A particle in an undecomino

· A B C D E
· F G H I ·
J K · · · ·

A to K are unit squares. Bound the lowest eigenvalue λ of the continuum −∇² in the lettered region, with ψ = 0 on its walls. Where is the coarse lower bound's slack?

Bounds are rounded outwards (lower ones down, upper ones up). Gaps come from the printed bounds.

Enlarging the region lowers λ, so the enclosing 6×3 box gives λ ≥ π²(1/36 + 1/9) ≥ 1.370. Rounding it into a disc of the same area 11 also lowers it (Faber–Krahn), so λ ≥ 2.4048²π/11 ≥ 1.651. Along a wall-to-wall chord of length ℓ, the kinetic energy is at least π²/ℓ² per unit probability. Summed over the axis-parallel chords through a point, 1/ℓ² is 1/25 + 1/9 = 34/225 in A; 1/16 + 1/9 = 25/144 in F; 1/25 + 1/4 = 29/100 in B, C and D; 1/16 + 1/4 = 5/16 in G, H and I; 1/9 + 1/4 = 13/36 in K; 1/25 + 1 = 26/25 in E; and no less in J. So λ ≥ 34π²/225 ≥ 1.491.

The inscribed 4×2 rectangle ABCDFGHI gives λ ≤ 5π²/16 ≤ 3.085. A better trial state mixes the normalized ground states of three rectangles, each extended by zero: u₁ on ABCDFGHI (4×2, level 3.085), u₂ on ABCDE (5×1, level 10.27) and u₃ on AFK (1×3, level 10.97). Where they overlap, (∫uᵢuⱼ, ∫∇uᵢ·∇uⱼ) is (0.558, 1.60) for u₁u₂; (0.194, 0.334) for u₁u₃; (0.0624, 0.0931) for u₂u₃. These are rounded to the safe side, and ψ = 50u₁ + u₂ + 2u₃ has ∫ψ² ≥ 2599.8496 and ∫|∇ψ|² ≤ 7993.8224, so λ ≤ 3.075.

Hersch's method gives each shared edge its own number p, and adds p∫ψ² over that edge to the energy on one side and −p∫ψ² on the other, which changes nothing in total. Each square then separates into intervals with these Robin coefficients at their ends (∞ at walls), and λ is at least the lowest square's level. The table gives each interval's two coefficients and its ground state, with rounded constants and coordinates measured within the square, and adds up the exact levels, each rounded down.

square | x ends: ground state | y ends: ground state | level ≥
A | (∞, −0.74): sin(0.861x) | (−0.11, ∞): sin(1.50(1−y)) | 0.740 + 2.242 = 2.982
B | (0.74, 0.05): cos(0.805x − 0.74) | (−0.07, ∞): sin(1.52(1−y)) | 0.648 + 2.325 = 2.973
C | (−0.05, 0.68): cos(0.700x + 0.071) | (0, ∞): cos(πy/2) | 0.489 + 2.467 = 2.956
D | (−0.68, 2.65): sin(0.318(1−x) + 0.12) | (0.21, ∞): sin(1.69(1−y)) | 0.101 + 2.870 = 2.971
E | (−2.65, ∞): sinh(2.62(1−x)) | (∞, ∞): sin(πy) | −6.876 + 9.869 = 2.993
F | (∞, −0.35): sin(1.31x) | (1.8, 0.11): sin(1.11y + 0.55) | 1.715 + 1.242 = 2.957
G | (0.35, 0.04): cos(0.597x − 0.53) | (∞, 0.07): sin(1.61y) | 0.356 + 2.605 = 2.961
H | (−0.04, 0.66): cos(0.699x + 0.057) | (∞, 0): sin(πy/2) | 0.489 + 2.467 = 2.956
I | (−0.66, ∞): sin(0.976(1−x)) | (∞, −0.21): sin(1.42y) | 0.953 + 2.028 = 2.981
J | (∞, −2.65): sinh(2.62x) | (∞, ∞): sin(πy) | −6.876 + 9.869 = 2.993
K | (2.65, ∞): sin(2.40(1−x)) | (∞, −1.8): sinh(1.68y) | 5.782 − 2.819 = 2.963

Hence λ ≥ 2.956, set by C and H. Subdividing tightens this. Each row below uses the optimal p on its grid for the lower bound, and Rayleigh–Ritz with piecewise biquadratic functions for the upper one. Graded parts grow as 1:3:5:… from both ends.

parts per side | numbers p | functions | lower | upper | gap/upper | time
1 | 13 | 27 | 2.964 | 3.050 | 2.8% | 7 ms
2 equal | 70 | 141 | 2.993 | 3.026 | 1.1% | 20 ms
4 equal | 316 | 633 | 3.007 | 3.023 | 0.53% | 40 ms
8 equal | 1336 | 2673 | 3.0148 | 3.0212 | 0.21% | 0.1 s
8 graded | 1336 | 2673 | 3.0175 | 3.0207 | 0.11% | 0.1 s
16 graded | 5488 | 10977 | 3.01961 | 3.02048 | 0.029% | 0.7 s

The certificate's 2.956 closes 95% of the gap between Faber–Krahn's 1.651 and the upper bound 3.02048.

With undivided squares, the best p makes all 11 levels equal, and their Lagrange multipliers act as probabilities. On the best trial state the 11 inequalities have a total slack of 3.02048 − 2.964 ≈ 0.056. The shares, uncertified, are:

square | multiplier | trial probability | slack
G | 20.7% | 20.3% | 9.5%
B | 19.5% | 19.8% | 0.6%
C, H (each) | 18.5% | 19.6% | 0.2%
F | 7.2% | 5.7% | 54.0%
D | 5.4% | 5.3% | 18.5%
I | 4.6% | 4.7% | 2.4%
A | 4.6% | 4.7% | 0.1%
K | 0.7% | 0.2% | 11.6%
E | 0.2% | 0.1% | 2.5%
J | 0.1% | <0.1% | 0.4%